Three proposed lower bounds for one electron and charges 1 and 3/4 at R = 2.5

In atomic units and in the continuum, h = −∇²/2 − 1/r₁ − 3/(4r₂), with the centres fixed 2.5 apart. E is its lowest level.
Test these claims.
(a) exp(−r₁ − 3r₂/4) has the local energy −25/32 − (3/4)·cos θ, with θ the angle at the electron. Where r₁ = r₂ = 2.5, θ = 60°, and the electron is mostly closer, so E ≥ −25/32 − 3/8.
(b) The first atom has at least −1/2, and by Newton's theorem its cloud feels at most (3/4)/2.5 from the other centre, so E ≥ −1/2 − (3/4)/2.5.
(c) Give the centres 3/4 and 1/4 of the kinetic energy: E ≥ −(1/2)/(3/4) − (9/32)/(1/4).

Final and intermediate bounds are rounded outwards (lower ones down, upper ones up) unless marked otherwise, with their coefficients and those of P rounded in the safe direction. Gaps come from the printed bounds.

1. A bound that holds. Put ξ = (r₁ + r₂)/2.5, η = (r₂ − r₁)/2.5, x = (1 − η)/2 and ψ = (ξ + c)^σ·e^(βη − pξ)P(x), with σ = 4.375/(2p) − 1. Then hψ/ψ + 2p²/2.5² = (GP/P − f)/(2r₁r₂), where y = 1/(ξ + c),
f = σ[2pc + σ + 1 − 2(p(c² − 1) + cσ)y + (σ − 1)(c² − 1)y²] and GP = x(1 − x)(4(p² − β²)P + 4βP′ − P″) + (1 − 2x)((2β − 0.625)P − P′).
By Barta's inequality, P > 0 and GP ≥ P·max f prove that h is at least −2p²/R², with R the distance between the centres. P comes from the power series, and a polynomial is nonnegative on [0, 1] if its coefficients' running sums are.
At p = 1.63, σ = 4.375/3.26 − 1 ≈ 0.34202, and c = 0.9 gives f ≤ 1.463 + 0.002y + 0.043y² ≤ 1.476 for 0 < y ≤ 1/1.9.
With β = 0.6, P = 1 − 0.91x + 1.21x² − 0.26x³ + 0.47x⁴ + 0.08x⁵ + 0.14x⁶ has GP − 1.476P = 0.009 + 0.01351x − 0.000026x² + 0.000472x³ + 0.153758x⁴ − 0.097632x⁵ + 3.134696x⁶ − 1.625744x⁷ − 1.286264x⁸, with running sums 0.009, 0.02251, 0.022484, 0.022956, 0.176714, 0.079082, 3.213778, 1.588034, 0.30177.
So E ≥ −2·1.63²/2.5² ≥ −0.8503.

2. A trial state. Take e^(−1.48ξ)Y with Y = 1 + 0.5η + 0.6η² + 0.1η³. The volume element is (ξ² − η²)dξ dη. So for charges Z₁ and Z₂ and a decay rate w in ξ, ⟨h⟩ = 2⟨w²(ξ² − 1) + (1 − η²)Y′²/Y² − R(Z₁ + Z₂)ξ − R(Z₁ − Z₂)η⟩/(R²⟨ξ² − η²⟩), with separate averages over ξ and η. The weight e^(−2.96ξ) on ξ > 1 gives ⟨ξ⟩ = 99/74 and ⟨ξ²⟩ = 5213/2738. Also
Y² = 1 + η + 1.45η² + 0.8η³ + 0.46η⁴ + 0.12η⁵ + 0.01η⁶ and (1 − η²)Y′² = 0.25 + 1.2η + 1.49η² − 0.48η³ − 1.65η⁴ − 0.72η⁵ − 0.09η⁶.
The weight Y² has mean 4139/2625 on |η| < 1, and gives ⟨η⟩ = 1340/4139, ⟨η²⟩ = 5435/12417 and ⟨(1 − η²)Y′²/Y²⟩ = 1060/4139. So
⟨h⟩ ≈ 2(1.48²·0.9039 + 0.25610 − 4.375·1.3378 − 0.625·0.32375)/(2.5²(1.9039 − 0.43771)), and ⟨h⟩ ≤ −0.8335.

3. The claims.
(a) comes to −1.1562 (rounded up). That's true, as E ≥ −0.8503, but the argument fails. Barta's bound needs the least local energy anywhere, however unlikely the place. On the axis beyond either centre θ = 0, which gives −49/32.
(b) comes to −0.8, and is false: the trial state lies at least 0.0335 below it. Newton's theorem needs a spherical cloud, and the electron can move towards the other centre.
(c) comes to −1.7917 (rounded down), and is sound. The best share for the first is 4/7, which gives −49/32.

Result: −0.8503 ≤ E ≤ −0.8335. Relative to the trial state's total binding, 0.8335, the gaps are 2.0% (local energy) and 115% (claim (c)).